Frustrating spins 1 on a ring of 6 with one edge capped

All 7 sites have spin s = 1. H = Σ J Sᵢ·Sⱼ over 8 bonds:
J = 4 on 1–6, 2–3, 3–4, 5–6
J = 1 on 1–7, 2–7
J = x on 1–2, 4–5
As x rises from 0, bound the first point x* at which the ground state's total spin changes.

Bounds are rounded outwards (lower ones down, upper ones up), and the intercepts and slopes of the states' lines are rounded up. Percentages come from the printed bounds.

Write H = A + xB. For x ≤ 0, Lieb–Mattis applies to the sublattices {1,2,4,5} and {3,6,7}, of spins 4×1 = 4 and 3×1 = 3, so S = 1. Let E be the lowest energy with S = 1, and F that of the other 7 sectors. Certified diagonalization (<0.1 s) gives, at x = 0:
S | multiplets | energy ≥ | slope ⟨B⟩ ≤
0 | 36 | −25.813 | −0.969
1 | 91 | −26.411 | 1.228
2 | 105 | −24.981 | 1.181
3 | 84 | −22.649 | 1.056
4 | 49 | −14.571 | 1.689
The 3 sectors left out have energy ≥ −6.406.

Split B into solvable pieces:
  S₁·S₂ ≥ −1×(1 + 1) = −2
  S₄·S₅ ≥ −1×(1 + 1) = −2
So B ≥ −2 − 2 = −4. By Weyl, F ≥ −25.813 − 4x while E's state at x = 0 gives E ≤ −26.41 + 1.228x, so x* ≥ 0.597/5.228 ≥ 0.114.

E and F are concave, so they lie above their chords and below their states' lines ⟨A⟩ + x⟨B⟩. The spin holds while one of E's lines is under F's chords, and has changed once one of F's lines is under E's chords. A coarse scan first finds the spin changed at x = 0.5, so start there.
x = 0.5: E ≥ −25.848 with line −26.34 + 0.986x, and F ≥ −26.333 (S = 0) with line −25.775 − 1.115x.
  −26.41 + 1.228x minus F's chord is −0.597 at 0 and 0.537 at 0.5, so x* ≥ 0.5×0.597/1.134 ≥ 0.263.
  −25.775 − 1.115x minus E's chord is 0.636 at 0 and −0.4845 at 0.5, so x* ≤ 0.5×0.636/1.1205 ≤ 0.284.
x = 0.27: E ≥ −26.0925 with line −26.3961 + 1.1249x, and F ≥ −26.0846 (S = 0) with line −25.8021 − 1.0459x.
  [0, 0.27] is safe: at worst, at 0.27, −26.092 < −26.085.
  −26.3961 + 1.1249x minus F's chord is −0.007777 at 0.27 and 0.49935 at 0.5, so x* ≥ 0.27 + 0.23×0.007777/0.507127 ≥ 0.2735.
  −25.8021 − 1.0459x minus E's chord is 0.008007 at 0.27 and −0.47705 at 0.5, so x* ≤ 0.27 + 0.23×0.008007/0.485057 ≤ 0.2738.

So 0.2735 ≤ x* ≤ 0.2738. The width is 0.11% of the lower end, and Weyl's bound reached 42% of that end. To first order in x, S = 0 would cross at (−25.813 + 26.411)/(1.228 + 0.969) ≈ 0.272. Classical spins start to cant near 0.219. Further diagonalization finds a ground state with S = 0 at x = 0.275, 0.5 and 1; S = 1 at x = 1.5, 2, 3, 5 and 10.